Building the Kantorovich potential of three electrons on 9 sites of a triangular lattice

A finite lattice model has three electrons, at most one per site. Along two unit vectors at 60°, the sites are A (2,0), B (3,0), C (2,1), D (3,1), E (0,2), F (1,2), G (2,2), H (3,2), J (1,3):

    A B
     C D
  E F G H
     J

The Coulomb pair energy 36/r is rounded to w = 36, 21, 18, 14, 12 at squared distances r² = 1, 3, 4, 7, 9. The mean occupations are ρ = A 0.5, B 0.5, C 0.4, D 0.3, E 0.2, F 0.1, G 0.2, H 0.3, J 0.5. A plan is a mixture of configurations (lists of occupied sites) with these means, and V is the least mean repulsion of any plan. No quantum state with these occupations has less.

The pair energies are
   B  C  D  E  F  G  H  J
A 36 36 21 18 21 18 14 14
B    36 36 14 18 21 18 14
C       36 21 36 36 21 21
D          14 21 36 36 18
E             36 18 12 21
F                36 18 36
G                   36 36
H                      21

Given any potential u on the sites, call a configuration's repulsion minus its sum of u its net energy. If c is the lowest of the 84 net energies, averaging gives V ≥ c + Σ u_i ρ_i. Start from the potential of ρ less the one unit of charge nearest the site (its own first), rounded: u = A 41, B 46, C 57, D 50, E 32, F 46, G 52, H 35, J 34. The lowest is BEG, with c = 53 − 46 − 32 − 52 = −77, so V ≥ −77 + 130.2 = 53.2.

If every lowest configuration has at most k electrons in a set S, but ρ(S) > k, raising u on S by δ gains δ(ρ(S) − k), until a fuller configuration ties. Each step scans many sets for an S with a large gain. It lists the configurations that are lowest, then one that ties with them soonest and its present net energy.
1. S = ABCHJ has ρ = 2.2 but gets 1 from BEG. BFH has 2 there, at 54 − 46 − 46 − 35 = −73, so δ = 4. Now u = (45, 50, 61, 50, 32, 46, 52, 39, 38), c = −81, V ≥ 58.
2. S = C has ρ = 0.4 but gets none from BEG, BFH. BCJ has 1 there, at 71 − 50 − 61 − 38 = −78, so δ = 3. Now u = (45, 50, 64, 50, 32, 46, 52, 39, 38), c = −81, V ≥ 59.2.
3. S = ACFG has ρ = 1.2 but gets 1 from BCJ, BEG, BFH, CEH. ADF has 2 there, at 63 − 45 − 50 − 46 = −78, so δ = 3. Now u = (48, 50, 67, 50, 32, 49, 55, 39, 38), c = −84, V ≥ 59.8.
4. S = AGHJ has ρ = 1.5 but gets 1 from ADF, BCJ, BEG, BFH, CEH. ACH has 2 there, at 71 − 48 − 67 − 39 = −83, so δ = 1. Now u = (49, 50, 67, 50, 32, 49, 56, 40, 39), c = −85, V ≥ 60.3.

The lowest configurations can now be mixed into ρ, and such a plan attains the bound:
probability | configuration | repulsion | sum of u
0.3 | ADJ | 21 + 14 + 18 = 53 | 138
0.2 | ACH | 36 + 14 + 21 = 71 | 156
0.2 | BCJ | 36 + 14 + 21 = 71 | 156
0.2 | BEG | 14 + 21 + 18 = 53 | 138
0.1 | BFH | 18 + 18 + 18 = 54 | 139
Hence V = 0.3·53 + 0.2·71 + 0.2·71 + 0.2·53 + 0.1·54 = 60.3, which is 35.34 below the mean field, Σ_{i<j} w_ij ρ_i ρ_j = 95.64. Relative to that 35.34, the gap was 20% initially, 6.5% after step 1, 3.1% after step 2 and 1.4% after step 3.

A state with this density exceeds V by its mean net energy above c. The next configurations are ACJ (1 above), AEG (2 above), CHJ (2 above), ACG (3 above), BCH (3 above) and CDJ (4 above), which ties with one other. So any state with this density, quantum or classical, whose repulsion is at most 60.4 has at least 90% of its probability on the eight lowest ones.